Weighted clusters for the spin-1 bilinear-biquadratic model on the Lieb lattice, b = −1

Spins 1 sit on the infinite Lieb lattice (a square lattice with an extra site on every bond). Its 2D cell has three sites (A, B1, B2), and B1(0,1) is B1 shifted by (0,1) cells. Each cell's four bonds are equivalent, with J = 1: A–B1, A–B1(0,1), A–B2, A–B2(1,0).
H = Σ J [Sᵢ·Sⱼ + b (Sᵢ·Sⱼ)²] counts each bond once, with b = −1 and ħ = 1. Bound the ground-state energy per site, e.

Bounds are rounded outwards (lower ones down, upper ones up). Gaps and percentages come from the printed numbers.

Let c be the mean of ⟨S·S⟩ over the bonds and q that of ⟨(S·S)²⟩ over the bonds. Then e = (4/3)c − (4/3)q. One bond has S·S = −2, −1, 1 at total spin 0, 1, 2, with levels −6, −2, 0. Term by term, e ≥ −(4/3) × 6 = −8.0000.

Any state bounds e from above. These repeat a unit along the given cell vectors, perhaps with commuting or disjoint gates on top, so that interval arithmetic can evaluate them on the infinite lattice.
optimized unit | repeated by | e ≤
three unentangled spins | (1,0) (0,1) | −4 + 10⁻⁶
one 10-site and one 8-site cluster | (2,0) (0,3) | −4.5115
one 10-site and one 8-site cluster joined by five 3-site gates | (2,0) (0,3) | −4.6882

For Anderson's cluster bound, spread one cell's total couplings, 4 for c and −4 for q, over the matching terms in a cluster, to make an operator W. Averaged over its symmetry copies, ⟨W⟩ = 3e in the ground state, so e ≥ λ/3 for its lowest eigenvalue λ. The weights can be tuned, and other terms added with weights that cancel over equivalent places, since neither changes that average. These are six of 28 clusters tried with tuned weights, each the best trade-off of bound and simplicity in its size range, except V, picked as a weaker contrast:
I, A with three of its four neighbours: A, B1, B2, B2(1,0)
II, A with its four neighbours: A, B1, B2, B1(0,1), B2(1,0)
III, A with its four neighbours and two further sites: A, B1, B1(0,1), B2, B2(1,0), A(1,0), A(−1,0)
IV, B1 with its two neighbours and five further sites: B1, A(0,−1), A, B1(0,−1), B2(0,−1), B2(1,−1), B2, B2(1,0)
V, an octagon: A, B1, A(0,−1), B2(0,−1), A(−1,−1), B1(−1,0), A(−1,0), B2
VI, B1 with its two neighbours and seven further sites: B1, A(0,−1), A, B1(0,−1), B2(0,−1), B2(1,−1), B1(0,1), B2, B2(1,0), A(0,−2)

The table has certified lower bounds on e, with the number of free weights in brackets. The gap is from a row's best bound to the best trial state's energy, relative to 2.9104, that state's depth below the infinite-temperature energy −16/9.
cluster | sites | bonds | equal weights | tuned weights | added pair terms | added four-site terms | gap | seconds
I | 4 | 3 | −5.1479 | −5.1479 (2) | none free | none free | 16% | <0.1
II | 5 | 4 | −4.8403 | none free | none free | none free | 5.2% | <0.1
III | 7 | 6 | −5.4312 | −4.8316 (4) | −4.8273 (6) | −4.8271 (8) | 4.8% | 0.8
IV | 8 | 7 | −4.9285 | −4.8276 (8) | −4.7866 (18) | −4.7829 (47) | 3.3% | 22
V | 8 | 8 | −5.4405 | none free | none free | none free | 26% | 0.1
VI | 10 | 9 | −4.9983 | −4.7920 (12) | −4.7420 (36) | not run | 1.8% | 56
On VI, tuned weights close 67% of the gap from −4.9983 and added pair terms 16%. The 7 sites of III beat the 8 of V by 0.6134.

Number the sites of II from 1 to 5. Equal weights put 1 for c on 1–2, 1–3, 1–4, 1–5; −1 for q on 1–2, 1–3, 1–4, 1–5. For total Sᶻ = 1, 2, 3, 4, 5, W's lowest levels are −14.5208, −14.5208, −14.5208, −5.0000, 0.0000, and no other sector goes below the least of them. Interval Cholesky factorization proves W ≥ −14.5208, so e ≥ −4.8403.

The best lower bound is the table's entry for VI with added pair terms, whose certificate isn't printed. So −4.7420 ≤ e ≤ −4.6882, which is 0.6882 to 0.7420 below the unentangled state's −4. Diagonalizing 12 sites with periods (2,0) (0,2) gives an uncertified −4.7475, which the lower bound rules out for the infinite lattice.
uncertified mean | optimum of cluster VI | best trial state | difference × coefficient in e
c | −1.1693 | −1.1557 | 0.0181
q | 2.3871 | 2.3604 | 0.0356
The last column adds up to 0.0537, which differs from cluster VI's gap of 0.0538 owing to rounding.

Retuning cluster IV, without added terms, at other values of b gives these bounds, beside its uncertified means:
b | e ≥ | c | q
−1.75 | −7.2724 | −1.15 | 2.46
−1.5 | −6.4543 | −1.17 | 2.45
−1.25 | −5.6391 | −1.18 | 2.44
−0.75 | −4.0213 | −1.21 | 2.41
−0.5 | −3.2224 | −1.23 | 2.38
0 | −1.6629 | −1.25 | 2.28
Used as a trial state at another b, the original ground state has energy e + ((4/3)q)(b + 1), which can't be below that row's bound. Since e ≤ −4.6882, b = 0 gives q ≥ (−1.6629 + 4.6882)/(4/3) ≥ 2.268 and b = −1.75 gives q ≤ (−7.2724 + 4.6882)/(−1) ≤ 2.585.